45 particles with the Yukawa repulsion exp(−2r)/r in a periodic 2D cell

45 identical classical particles lie in a periodic cell of area 45, which is a 60° rhombus. They and their images interact by v(r) = exp(−2r)/r. Enclose e₀, the least value of the energy per particle e.

Bounds, including those on the frustration, are rounded outwards (lower ones down, upper ones up). Gaps come from the printed bounds.

The edges are 7.208, 7.208, and the wave exp(2πik·x) with indices (n₁ n₂) has k² = q/38.971, where q = n₁² + n₂² − n₁n₂. Take Ewald's split v = s + w with s = ∫ exp(−τr²) exp(−1/τ) dτ/√(πτ) over τ > π, and let a hat denote the Fourier transform. Then e = b + ½ Σ s(r) + ½ Σ m ŵ(k). The first sum is over a particle's partners and images, averaged over particles, and the second over k ≠ 0, with m = |Σ exp(2πik·x)|²/2025. The constant is b = [ŵ(0) − w(0)]/2 = 0.36505. Both sums are nonnegative, so e₀ ≥ 0.3650.

A Bravais lattice fits if its reciprocal basis has integer indices with determinant ±45. The best found are:
basis | q | first three r (partners) | ½ Σ s | ½ Σ m ŵ | e, at most
(7 4) (1 7) | 37, 43 | 0.974 (2), 1.05 (2), 1.271 (2) | 0.01873 | 0.01616 | 0.39994
(2 −5) (7 5) | 39, 39 | 1 (4), 1.387 (2), 1.442 (2) | 0.01925 | 0.01660 | 0.40090
(1 6) (8 3) | 31, 49 | 0.892 (2), 1.121 (2), 1.424 (2) | 0.0260 | 0.0219 | 0.4130
(3 6) (9 3) | 27, 63 | 0.832 (2), 1.271 (4), 1.665 (2) | 0.03666 | 0.03019 | 0.4319
The best of 304 numerical descents is lower by 0.00341. A particle's nearest partners average 0.53 at 0.95–0.97, 0.36 at 0.99–1.00, 0.27 at 1.02–1.03, 3.82 at 1.04–1.11, 0.13 at 1.12–1.13 and 0.36 at 1.14–1.17, and its verified energy gives e₀ ≤ 0.39653.

Following Delsarte and Yudin, move a function g(x) = Σ g_k cos(2πk·x)/45 from the first sum to the second. Both stay nonnegative if g lies below s summed over images and g_k ≥ −ŵ(k), and the bound rises by [g₀ − g(0)]/2. Linear programs find g, and Taylor bounds on boxes prove the inequality. Gaps are relative to the 0.0315 between b and the upper bound. Unused waves have g_k = 0, so their ½ Σ m ŵ is dropped, which is listed for the best trial on the same scale. The relaxed (dual) optimum can give an unused wave an impossible m ≤ −0.002, and the first with k² < 5.5 is named.
q up to | waves | lower bound | gap | dropped | violated | seconds
13 | 54 | 0.3694 | 86% | 46% | m(4 4) = −0.36 | 0.1
25 | 90 | 0.3768 | 63% | 46% | m(6 3) = −0.16 | 0.2
43 | 162 | 0.3824 | 45% | 5.4% | m(8 7) = −0.13 | 0.3
84 | 312 | 0.39353 | 9.5% | under 0.1% | m(10 9) = −0.069 | 0.2
129 | 474 | 0.39385 | 8.5% | under 0.1% | m(12 11) = −0.0076 | 0.5
196 | 720 | 0.39388 | 8.4% | under 0.1% | m(16 11) = −0.054 | 0.8
So 0.39388 ≤ e₀ ≤ 0.39653.

Some waves of the best certificate, with m averaged over those related by symmetry (uncertified; 0 means zero within the solvers' tolerance):
indices | number | q | k | ŵ | ŵ + g_k | m, relaxed | m, trial
(1 1) | 6 | 1 | 0.160 | 1.04 | 1.09 | 0 | 2×10⁻⁵
(2 1) | 6 | 3 | 0.277 | 0.686 | 0.720 | 0 | 6×10⁻⁶
(2 2) | 6 | 4 | 0.320 | 0.570 | 0.598 | 0 | 4×10⁻⁵
(5 4) | 12 | 21 | 0.734 | 0.0561 | 0.0437 | 0 | 0.00043
(5 5) | 6 | 25 | 0.801 | 0.0357 | 0.0230 | 0 | 0.0002
(6 3) | 6 | 27 | 0.832 | 0.0286 | 0.0156 | 0 | 0.0001
(6 4) | 12 | 28 | 0.848 | 0.0257 | 0.0130 | 0 | 8×10⁻⁵
(6 5) | 12 | 31 | 0.892 | 0.0186 | 0.00738 | 0 | 0.0063
(6 6) | 6 | 36 | 0.961 | 0.0110 | 0.0020 | 0 | 0.0017
(7 4) | 12 | 37 | 0.974 | 0.00994 | 0.0011 | 0 | 0.0077
(7 5) | 12 | 39 | 1.000 | 0.00810 | 0.00047 | 0 | 0.031
(7 6) | 12 | 43 | 1.050 | 0.00541 | 0 | 0.30 | 0.31
(8 4) | 6 | 48 | 1.110 | 0.00329 | 0 | 0.13 | 0.00071
(7 7) | 6 | 49 | 1.121 | 0.00299 | 0 | 0.27 | 0.052
(8 5) | 12 | 49 | 1.121 | 0.00299 | 0 | 0.0082 | 0.0029
(8 6) | 12 | 52 | 1.155 | 0.00223 | 0.00025 | 0 | 0.056
(8 7) | 12 | 57 | 1.209 | 0.00138 | 0.00052 | 0 | 0.037
(9 5) | 12 | 61 | 1.251 | 0.000939 | 0.0013 | 0 | 2×10⁻⁶
(9 6) | 12 | 63 | 1.271 | 0.000777 | 0.0014 | 0 | 0.0030
(8 8) | 6 | 64 | 1.281 | 0.000707 | 0.00093 | 0 | 0.033
Over all waves, and from unrounded values, the trial's ½ Σ (ŵ + g_k) m is 52% of the gap, with 10% from (6 5), and its pairs' s − g is the rest.

The infinite triangular crystal has e = 0.393543. This cell provably frustrates it, by between 0.00033 and 0.0030 per particle.